Sums of squares for the gap of a 5-state chain with a matrix-product ground state

On an infinite chain with the states |0⟩, |1⟩, |2⟩, |3⟩, |4⟩, Ω has amplitudes ⋯A(s₁)A(s₂)⋯, where
A(0) = [[0,1,0], [0,0,−1], [1,0,0]]
A(1) = [[1,0,0], [0,−2,0], [0,0,−1]]
A(2) = [[0,0,2], [−1,0,0], [0,1,0]]
A(3) = [[0,0,1], [1,0,0], [0,−2,0]]
A(4) = [[1,0,0], [0,1,0], [0,0,−1]]
In H = Σhᵢ, each h projects 2 adjacent sites on the kernel of their density matrix in Ω. Bound the bulk gap Δ.

All bounds are rounded outwards (lower ones down, upper ones up). The percentage width comes from the printed bounds.

The entries of A(s₁)A(s₂) give the 2-site states that occur in Ω:
(1,1): −|02⟩ + |03⟩ + |11⟩ + |14⟩ + 2|20⟩ + |30⟩ + |41⟩ + |44⟩
(1,2): −2|01⟩ + |04⟩ + |10⟩ + 2|22⟩ − 4|23⟩ + |32⟩ − 2|33⟩ + |40⟩
(1,3): −|00⟩ + 2|12⟩ + |13⟩ − 2|21⟩ − 2|24⟩ − |31⟩ − |34⟩ + 2|42⟩ + |43⟩
(2,1): −|00⟩ + 2|12⟩ − 2|13⟩ − |21⟩ − |24⟩ + |31⟩ + |34⟩ − |42⟩ + |43⟩
(2,2): −|02⟩ + 2|03⟩ + 4|11⟩ − 2|14⟩ − |20⟩ + |30⟩ − 2|41⟩ + |44⟩
(2,3): |01⟩ + |04⟩ + 2|10⟩ − 2|22⟩ − |23⟩ + 2|32⟩ + |33⟩ − |40⟩
(3,1): |01⟩ + |04⟩ − |10⟩ − |22⟩ + |23⟩ + 2|32⟩ − 2|33⟩ − |40⟩
(3,2): |00⟩ − |12⟩ + 2|13⟩ − 2|21⟩ + |24⟩ + 4|31⟩ − 2|34⟩ − |42⟩ + 2|43⟩
(3,3): 2|02⟩ + |03⟩ + |11⟩ + |14⟩ − |20⟩ + 2|30⟩ + |41⟩ + |44⟩
They span 9 of 25 dimensions. Products of length 2 span all 3×3 matrices and 3 sites have exactly 9 zero-energy states. So on any longer stretch those differ only by their end indices, and Ω is the infinite chain's only one. The range of h, split into the parts P that it does not mix, is the orthogonal complement, spanned by these vectors:
P₁: |00⟩ + |21⟩ − |24⟩ + |43⟩; |00⟩ − |21⟩ − |31⟩ − |42⟩; |12⟩ + |13⟩ + |24⟩ + |34⟩; |12⟩ + |13⟩ − |42⟩ − |43⟩; |00⟩ + 2|12⟩ + |21⟩ + |24⟩ − |34⟩; 2|00⟩ + |12⟩ − |21⟩ + |31⟩ + |34⟩ + |42⟩ − 2|43⟩
P₂: |01⟩ + |10⟩ − |32⟩ − |33⟩; |04⟩ + |10⟩ + |22⟩ + |23⟩; |01⟩ + 2|04⟩ − |32⟩ + |40⟩; |01⟩ − |04⟩ + |32⟩ + 2|40⟩; 2|01⟩ − |04⟩ − |10⟩ + 2|22⟩ − |23⟩ + |32⟩ + |33⟩ − |40⟩
P₃: |14⟩ − |41⟩; |02⟩ − |14⟩ + |20⟩; |11⟩ + |14⟩ − 2|44⟩; 3|03⟩ − 2|11⟩ − |14⟩; |02⟩ + |11⟩ − 3|30⟩ + |41⟩ + 2|44⟩

The transfer map E(X) = ΣA(s)XA(s)ᵀ is [[2,1,5], [2,5,1], [1,5,2]] on X₁₁,X₂₂,X₃₃ and [[−1,−1,−1], [−3,1,−1], [1,0,−2]] on X₁₂,X₂₃,X₃₁ (likewise transposed). From (x − 2)²(x − 8)(x² + 4x + 5)²(x² − x + 4) = 0 its top eigenvalue is λ = 8, with left eigenvector L = diag(13, 31, 16) and right R = diag(1, 1, 1). The next in modulus is 2.236e^(±0.85πi), so the correlation length is 0.784.

One site has density matrix [[60,0,0,0,0], [0,153,0,0,−33], [0,0,99,−37,0], [0,0,−37,108,0], [0,−33,0,0,60]]/480. A single mode Σₓe^(ikx)(Oₓ − ⟨O⟩)Ω is orthogonal to Ω, so Δ is at most its energy f/S, where f and S are the Fourier sums over all x of ⟨O₀†HOₓ⟩ and of the connected Cₓ = ⟨O₀†Oₓ⟩. Cₓ and S come from unrounded values. The 9 best distinct bounds from the |s⟩⟨t|, with k the best multiple of π/2 or π/3 for each O:
O | ⟨O⟩ | C₀, C₁, C₂ | f | k | S | Δ ≤
|1⟩⟨0| | 0 | 1/8, 1/192, 109/7680 | 0.129 + 0.00494 cos k | 0 | 0.169 | 0.793
|1⟩⟨2| | 0 | 33/160, −41/1920, 17/1536 | 0.2157 − 0.009059 cos k | π | 0.2760 | 0.815
|1⟩⟨3| | 0 | 9/40, 53/3840, 0.0114 | 0.2511 + 0.01515 cos k | 0 | 0.2791 | 0.954
|1⟩⟨4| | −11/160 | 0.120, 0.0351, 0.00787 | 0.12410 + 0.013875 cos k | 0 | 0.20262 | 0.681
|2⟩⟨0| | 0 | 1/8, −9/1280, 1/2560 | 0.1324 + 0.01444 cos k | π | 0.1358 | 0.869
|2⟩⟨1| | 0 | 51/160, −41/1920, 17/1536 | 0.3739 + 0.005704 cos k | π | 0.3885 | 0.948
|3⟩⟨0| | 0 | 1/8, 107/3840, −79/30720 | 0.1229 + 0.03358 cos k | 0 | 0.1792 | 0.874
|3⟩⟨1| | 0 | 51/160, 53/3840, 0.0114 | 0.3014 + 0.001210 cos k | 0 | 0.3729 | 0.812
|3⟩⟨4| | 0 | 1/8, −23/1920, −9/10240 | 0.1218 − 0.007667 cos k | π | 0.1521 | 0.852
Optimizing a plane wave of one tensor B that replaces the A's on 1, 2, 3 sites (36, 180, 900 parameters, 8 s) gives Δ ≤ 0.213, 0.164, 0.161 at k = π.

Lower bounds. Let εₘ be the least nonzero level of m consecutive terms with open ends. Terms more than 1 apart commute, so their products are ≥ 0, and ‖h‖ ≤ 1. Squaring the block and adding its translates, as Knabe did, then gives Δ ≥ (mεₘ − 1)/(m − 1), which no length below makes positive. More flexibly, a semidefinite program makes Σᵢⱼhᵢhⱼ/(m − |i − j|) − γΣhᵢ/m + Y⊗1 − 1⊗Y ≥ 0 on the block, where Y acts on the excited states of m − 1 terms, within each class of strings that they connect. Over all translates Y cancels and only distant products are missing, so H² ≥ γH and Δ ≥ γ.
m | largest matrix | εₘ ≥ | unknowns in Y | γ | seconds
2 | 42 | 0.1099 | 51 | fails (≈ −0.45) | 0.08
3 | 209 | 0.1329 | 2301 | 0.123 | 7

What mattered at m = 3. Each version of that inequality is limited by a worst block state (uncertified), whose products at distance 0, 1, … add up to about the best γ, in units of its energy. With Y = 0 it has 41, 54, 5% of its energy on successive terms, whereas Y forces equal shares.
version | % of its energy in the leading parts of h | products by distance | γ
Y = 0 | P₂: 47, P₃: 31, P₁: 22 | 1.000, −1.312, 0.084 | none
no products beyond distance 1 | P₂: 44, P₃: 34, P₁: 22 | 1.000, −1.187 | none
full | P₂: 44, P₃: 34, P₁: 22 | 1.000, −1.035, 0.159 | 0.123
The best trial state puts 20, 45, 35% of its energy in P₁, P₂, P₃.

So 0.123 ≤ Δ ≤ 0.161, a width of 24% of the upper bound. A ring of 6 sites has gap 0.162 (uncertified), but these bounds are for the infinite chain.